Local energies for the spin-1 XXZ model on a bow tie

The bonds ⟨ij⟩ are 1–2, 1–3, 2–3, 3–4, 3–5, 4–5. H = Σ J [Δ SᵢᶻSⱼᶻ − SᵢˣSⱼˣ − SᵢʸSⱼʸ], in the sector whose total Sᶻ is N below its maximum. Enclose the lowest eigenvalue E₀ for
  N = 5; J = 2; Δ = 0

Bounds are rounded outwards (lower ones down, upper ones up). Percentages come from the rounded numbers as printed.

Label each site by its number m of steps down from Sᶻ = 1, and write each coefficient as ψ times the root of the product of the binomial coefficients C(2, m). No off-diagonal element is positive, so by Perron–Frobenius some ground state is nonnegative and has every symmetry. Up to the site permutations (1 4 2 5) and (1 2), and flipping all spins, the amplitudes (with their weights) are ψ₁ on 22100 (4), ψ₂ on 22010 (16), ψ₃ on 21110 (64), ψ₄ on 21020 (32), ψ₅ on 21011 (64), ψ₆ on 20120 (8), ψ₇ on 20111 (32), ψ₈ on 11111 (32). The weight w counts the configurations that share an amplitude, times that product. H is symmetric for the squared norm Σ wψ², and ⟨H⟩ = Σ wψ(Hψ)/Σ wψ². On the amplitudes, H acts as
  (Hψ)₁ = −8ψ₂
  (Hψ)₂ = −2ψ₁ − 2ψ₂ − 8ψ₃
  (Hψ)₃ = −2ψ₂ − 4ψ₃ − 2ψ₄ − 4ψ₅
  (Hψ)₄ = −4ψ₃ − 2ψ₄ − 4ψ₅ − 2ψ₆ − 4ψ₇
  (Hψ)₅ = −4ψ₃ − 2ψ₄ − 2ψ₅ − 2ψ₇ − 4ψ₈
  (Hψ)₆ = −8ψ₄ − 8ψ₇
  (Hψ)₇ = −4ψ₄ − 4ψ₅ − 2ψ₆ − 4ψ₈
  (Hψ)₈ = −8ψ₅ − 4ψ₇
The row sums are −8, −12, −12, −16, −14, −16, −14, −12, so E₀ ≥ −16 (Gershgorin).

For any positive ψ, the lowest level is a weighted average of the entry-by-entry ratios Hψ/ψ, as the overlap of ψ with that nonnegative ground state shows. So the least ratio is a lower bound (Barta), while ⟨H⟩ is an upper bound. ψ = (2, 3, 3, 5, 4, 6, 5, 4) gives Hψ = (−24, −34, −44, −70, −56, −80, −64, −52), with ratios of about −12, −11.33, −14.67, −14, −14, −13.33, −12.8, −13. The least gives E₀ ≥ −44/3 ≥ −14.6667, and ⟨H⟩ = (−192 − 1632 − 8448 − 11200 − 14336 − 3840 − 10240 − 6656)/(16 + 144 + 576 + 800 + 1024 + 288 + 800 + 512) = −1767/130 ≤ −13.5923.

ψ = (5, 8, 10, 15, 12, 17, 14, 11) gives Hψ = (−64, −106, −134, −208, −166, −232, −186, −152), with ratios of about −12.8, −13.25, −13.4, −13.87, −13.83, −13.65, −13.29, −13.82. The least gives E₀ ≥ −208/15 ≥ −13.8667, and ⟨H⟩ = (−1280 − 13568 − 85760 − 99840 − 127488 − 31552 − 83328 − 53504)/(100 + 1024 + 6400 + 7200 + 9216 + 2312 + 6272 + 3872) ≤ −13.6366.

Hence −13.8667 ≤ E₀ ≤ −13.6366, a gap of 1.7% of the trial energy's depth below the best unsymmetrized configuration (at 0). Numerically (uncertified) E₀ ≈ −13.6413, so the lower bound has 98% of the slack.